Lower bounds from smaller clusters, for t p K⁻ K⁻

Four point charges move in continuous three-dimensional space, with H = Σ pᵢ²/2mᵢ + Σᵢ<ⱼ qᵢqⱼ/rᵢⱼ and ħ = 1. Particles 1 to 4 are t, p, K⁻, K⁻, with charges +1, +1, −1, −1 and masses 26.58, 8.88, 4.672, 4.672 in muon masses, so that energies are in muonic hartree. Only Coulomb forces act, and nothing decays. E is the bottom of the spectrum, at zero total momentum, with identical particles symmetric in space. Labels such as 13 name groups of particles. Bound E by splitting H.

Bounds are rounded outwards (lower ones down, upper ones up), with each ν in the sums over pairs rounded down. Gaps, and percentages of them, come from the printed numbers.

If H is split into pieces, E is at least the sum of their ground energies. An attraction −g/r with kinetic energy νk²/2, where the momentum k is conjugate to the separation, has the ground energy −g²/(2ν). An isolated pair has ν = 1/mᵢ + 1/mⱼ:
attracting pairs | g | ν | energy alone
13, 14 | 1 | 1/26.58 + 1/4.672 | −1.987
23, 24 | 1 | 1/8.88 + 1/4.672 | −1.531

Drop the repulsions (12, 34) and divide each particle's kinetic energy equally among its attractions. Rounded down, the pairs get ν₁₃ = ν₁₄ = 0.1258; ν₂₃ = ν₂₄ = 0.1633, so E ≥ −½[2 × 1/0.1258 + 2 × 1/0.1633] ≥ −14.073. Better, particle 1 gives 0.5 to 13 and 0.5 to 14; 2 gives 0.5 to 23 and 0.5 to 24; 3 gives 0.59 to 13 and 0.41 to 23; 4 gives 0.59 to 14 and 0.41 to 24. Then ν₁₃ = ν₁₄ = 0.1450; ν₂₃ = ν₂₄ = 0.1440, and E ≥ −½[2 × 1/0.1450 + 2 × 1/0.1440] ≥ −13.841.

At zero total momentum p₁ can be eliminated, and any combination Σcₙpₙ with cⱼ − cᵢ = 1 (and c₁ = 0) is conjugate to the separation of i and j. A semidefinite program picks
k₁₃ = 0.348p₂ + p₃ + 0.176p₄, ν₁₃ = 0.1875
k₁₄ = 0.348p₂ + 0.176p₃ + p₄, ν₁₄ = 0.1875
k₂₃ = −0.495p₂ + 0.505p₃ − 0.133p₄, ν₂₃ = 0.213
k₂₄ = −0.495p₂ − 0.133p₃ + 0.505p₄, ν₂₄ = 0.213
To three decimals, Σνk² is 0.15p₂² + 0.251p₃² + 0.251p₄² + 0.075p₂·p₃ + 0.075p₂·p₄ + 0.075p₃·p₄, and twice the kinetic energy is 0.15p₂² + 0.252p₃² + 0.252p₄² + 0.075p₂·p₃ + 0.075p₂·p₄ + 0.075p₃·p₄. Unrounded, the latter minus the former is positive semidefinite. So E ≥ −½[2 × 1/0.1875 + 2 × 1/0.213] ≥ −10.029.

A triple can also keep part of a repulsion. Each takes a positive part of the kinetic form, which fixes its three ν (rounded here, with their shares of the isolated values; the rest of each is spent in triples that lack that pair). Its energy is at least inf (hφ)/φ for its Hamiltonian h and any φ > 0 (Barta). Here log φ is a polynomial of 255 terms in compactified distances, and Bernstein expansions verify the infimum. With optimized shares:
134: potential −0.52/r₁₃ − 0.52/r₁₄ + 0.57/r₃₄, with ν₁₃ = 0.1074 (43%), ν₁₄ = 0.1074 (43%), ν₃₄ = 0.0662 (15%). Its pair 13 alone would have −1.259, and the triple is above −1.2740.
234: potential −0.39/r₂₃ − 0.39/r₂₄ + 0.43/r₃₄, with ν₂₃ = 0.1100 (34%), ν₂₄ = 0.1100 (34%), ν₃₄ = 0.0093 (2.2%). Its pair 23 alone would have −0.6914, and the triple is above −0.7265.
123 (and likewise 124): potential −0.48/r₁₃ − 0.61/r₂₃ + 0.5/r₁₂, with ν₁₃ = 0.1361 (54%), ν₂₃ = 0.1903 (58%), ν₁₂ = 0.0114 (7.6%). Its pair 23 alone would have −0.9777, and the triple is above −1.1176.
So E ≥ −1.2740 − 0.7265 − 2 × 1.1176 ≥ −4.236.

Alternatively, keep all six forces. At each distance R of its nuclei, a hydrogen molecule's electrons lie above the clamped curve W(R), which includes 1/R and is bounded below separately. Let −ε(s) be the resulting lower bound on the nuclear motion sk²/2 + W, so that ε(0) = 1.1746. Let 3 and 4 play the molecule's electrons, with an inverse mass of at least a = 0.214, and keep only the relative motion of 1 and 2, whose inverse masses, rounded down, add up to ν = 0.15022. Scaling gives s = ν/a ≥ 0.7, and E ≥ −ε/a = −1.0118/0.214 ≥ −4.729. Better, give a share θ of the whole potential to this molecule, with a = 0.2132, and the rest to a second, of opposite charges, in which 1 and 2 play the electrons, with inverse mass b = 0.03762. What is left lets the nuclei vibrate with s = (0.15022 − 2b)/a ≥ 0.35 and (0.428 − 2a)/b ≥ 0.042. So E ≥ −1.0352θ²/a − 1.1168(1 − θ)²/b, whose maximum, near θ = 0.859, is at least −4.173. The value ε = 1.0118 isn't set by the well, but is all that is proved about W beyond R = 170.

From above, 200 correlated Gaussians give E ≤ −3.679, in ball arithmetic. Relative to that energy:
pieces | E ≥ | gap | seconds
pairs, equal shares | −14.073 | 283% | –
pairs, tuned shares | −13.841 | 276% | –
pairs, mixed momenta | −10.029 | 173% | 0.03
triples | −4.236 | 15% | 54
one hydrogen molecule | −4.729 | 29% | –
two hydrogen molecules | −4.173 | 13% | –
Thus −4.173 ≤ E ≤ −3.679, from the row for two hydrogen molecules. Triples close 91% of the gap that pairs leave.

The rest is uncertified. The triples' own trial energies add up to −4.209, so up to about 4.8% of their gap comes from bounding them, and the rest from the splitting. With the repulsions dropped, the best triples would give about −9.64. In the Gaussian state the repulsion is 1.71 (12) and 1.64 (34), or 53% of the pairs' gap of 6.350. Each triple's mean in that state exceeds its bound. The last column is the loss, relative to |E|, of the best splitting without that triple and its copies.
triple | mean | excess, over all copies | loss without it
134 | −1.0979 | 0.1761 | 19%
234 | −0.5668 | 0.1597 | 15%
123 (×2) | −1.0072 | 0.2208 | 72%

The relaxations' optimal ⟨1/r⟩, beside the Gaussian state's:
pairs | coupling | pairs' optimum | triples' optimum | Gaussians
12 | +1 | dropped | 1.7 | 1.71
13, 14 | −1 | 5.33 | 3.1 | 2.95
23, 24 | −1 | 4.69 | 2.6 | 2.40
34 | +1 | dropped | 1.3 | 1.64